Sum-rule bounds on the polarizability of HSAl

HSAl lies in the yz plane, with z pointing from S to Al and H on the +y side. It has S–H = 1.36 Å, S–Al = 2.27 Å and ∠HSAl = 90°. Ĥ is the Coulomb Hamiltonian of 8 electrons (22 more are frozen) in 8 orbitals: 10a′² 11a′² 3a″² 12a′² of Hartree–Fock (RHF) in aug-cc-pVDZ, and the 4 virtual combinations spanning their coupled response to an electric field along z. Its rounded integrals define a finite-basis problem, not the continuum one. Energies are in Eh, with totals counted from E(RHF) = −640.063 Eh. The Fock levels are 10a′ −0.537 (57% on S), 11a′ −0.473 (63% on S), 3a″ −0.374 (94% on S), 12a′ −0.309 (73% on Al), v₁ 0.112, v₂ 0.113, v₃ 0.195 and v₄ 0.277. Percentages are uncertified weights of orbitals on atoms and, below, of vectors in excitations i → a of the RHF determinant (only the largest are listed).

ψ is the lowest of 924 ¹A′ states (in Cs). An excited state n, at ω above it, has strength s = |⟨n|Z|ψ⟩|², where Z sums the electrons' coordinates. Bound α_zz = 2Σs/ω in atomic units, from the sums m_k = Σsωᵏ, which are expectation values in ψ, and a sharp floor under ω. Bounds are rounded outwards. Widths are taken from the printed bounds; other table entries, intermediate steps and diagnostics use unrounded values.

Z takes ψ into 923 excited ¹A′ states, as 57% 12a′ → v₁, 18% 3a″ → v₂ and 7.6% 10a′ → v₃. The lowest (90% 12a′ → v₁) has ω ≥ Δ = 0.242. Both ψ and Δ come from an untimed diagonalization, and are then verified. The sums are m₀ = 11.5873, m₁ = 3.72303, m₂ = 1.36941 and m₃ = 0.596597. Putting every ω at Δ gives Unsöld's α_zz ≤ 2m₀/Δ = 23.175/0.242 ≈ 95.8. The mean is a₁ = m₁/m₀ = 0.32130, so by convexity α_zz ≥ 23.175/0.32130 ≈ 72.1. With the variance b₁² = m₂/m₀ − a₁² ≈ 0.01495, the worst case is a 2×2 matrix with elements a₁, b₁ and a* that has one level at Δ. That needs a* = 0.242 + 0.01495/(0.32130 − 0.242) ≈ 0.4305, so α_zz ≤ 23.175/(0.32130 − 0.01495/0.4305) ≈ 80.9. From m₃ the true element is a₂ ≈ 0.5829, and 23.175/(0.32130 − 0.01495/0.5829) ≈ 78.3 is a lower bound again. In general the sums through m_2k fix k Lanczos steps, and α_zz = 2m₀/(a₁ − b₁²/(a₂ − b₂²/…)). As the derivatives of 1/ω alternate in sign, this is too low when cut off after a_k (Gauss), and too high when closed by the a* that puts a pole at Δ (Radau):
k | a_k | b_k | a* | α_zz ≥ | ≤ | width/middle
1 | 0.3213 | 0.1223 | 0.4305 | 72.1 | 80.9 | 12%
2 | 0.5829 | 0.2849 | 0.7744 | 78.3 | 80.0 | 2.1%
3 | 1.139 | 0.3609 | 0.5988 | 79.34 | 79.62 | 0.35%
4 | 1.279 | 0.6389 | 0.8419 | 79.450 | 79.532 | 0.10%
5 | 1.583 | 0.7982 | 1.102 | 79.482 | 79.512 | 0.038%
6 | 1.773 | 0.7570 | 1.096 | 79.4960 | 79.5056 | 0.012%

The 6 steps take 9 ms. At k = 2, Gauss puts the rounded strengths 10.03 at 0.273 and 1.56 at 0.631, and Radau 7.52 at 0.242, 3.93 at 0.450 and 0.14 at 0.987. The uncertified spectrum's main lines are 5.29 at 0.242 (90% 12a′ → v₁), 3.17 at 0.276 (84% 3a″ → v₂) and 0.534 at 0.395 (52% 12a′ → v₄). Radau's pole at Δ gives 78% of its bound, and the real level 55% of α_zz. The upper side has 26% of the unrounded slack. The oscillator strengths sum to 2m₁ = 7.45, against 8 active electrons.

For comparison, coupled Hartree–Fock with all electrons and all of aug-cc-pVDZ gives α_zz = 76.9 (uncertified). At a frequency ν < 0.242, 2/ω becomes 1/(ω − ν) + 1/(ω + ν). At k = 6, the ν² coefficient of α_zz lies in [1102.1, 1104.9], and α_zz(ν) in:
ν | k = 1 | k = 2 | k = 6
0.073 | [76.0, 87.9] | [84.1, 86.6] | [85.890, 85.921]
0.15 | [92.2, 124.2] | [110, 121] | [117.47, 117.89]
0.22 | [135, 405] | [214, 382] | [302, 337]

Changing S–Al from 2.27 Å, with new orbitals:
S–Al | Δ | m₀ | a₁ | b₁ | α_zz at k = 1 | at k = 6
2.70 Å | 0.220 | 12.90 | 0.2775 | 0.118 | [92.9, 104.3] | [101.784, 101.804]
3.10 Å | 0.177 | 13.95 | 0.2338 | 0.126 | [119, 141] | [135.730, 135.778]
3.60 Å | 0.118 | 15.42 | 0.1768 | 0.126 | [174, 227] | [217.16, 217.36]

So α_zz rises at each step from 2.27 Å to 3.60 Å.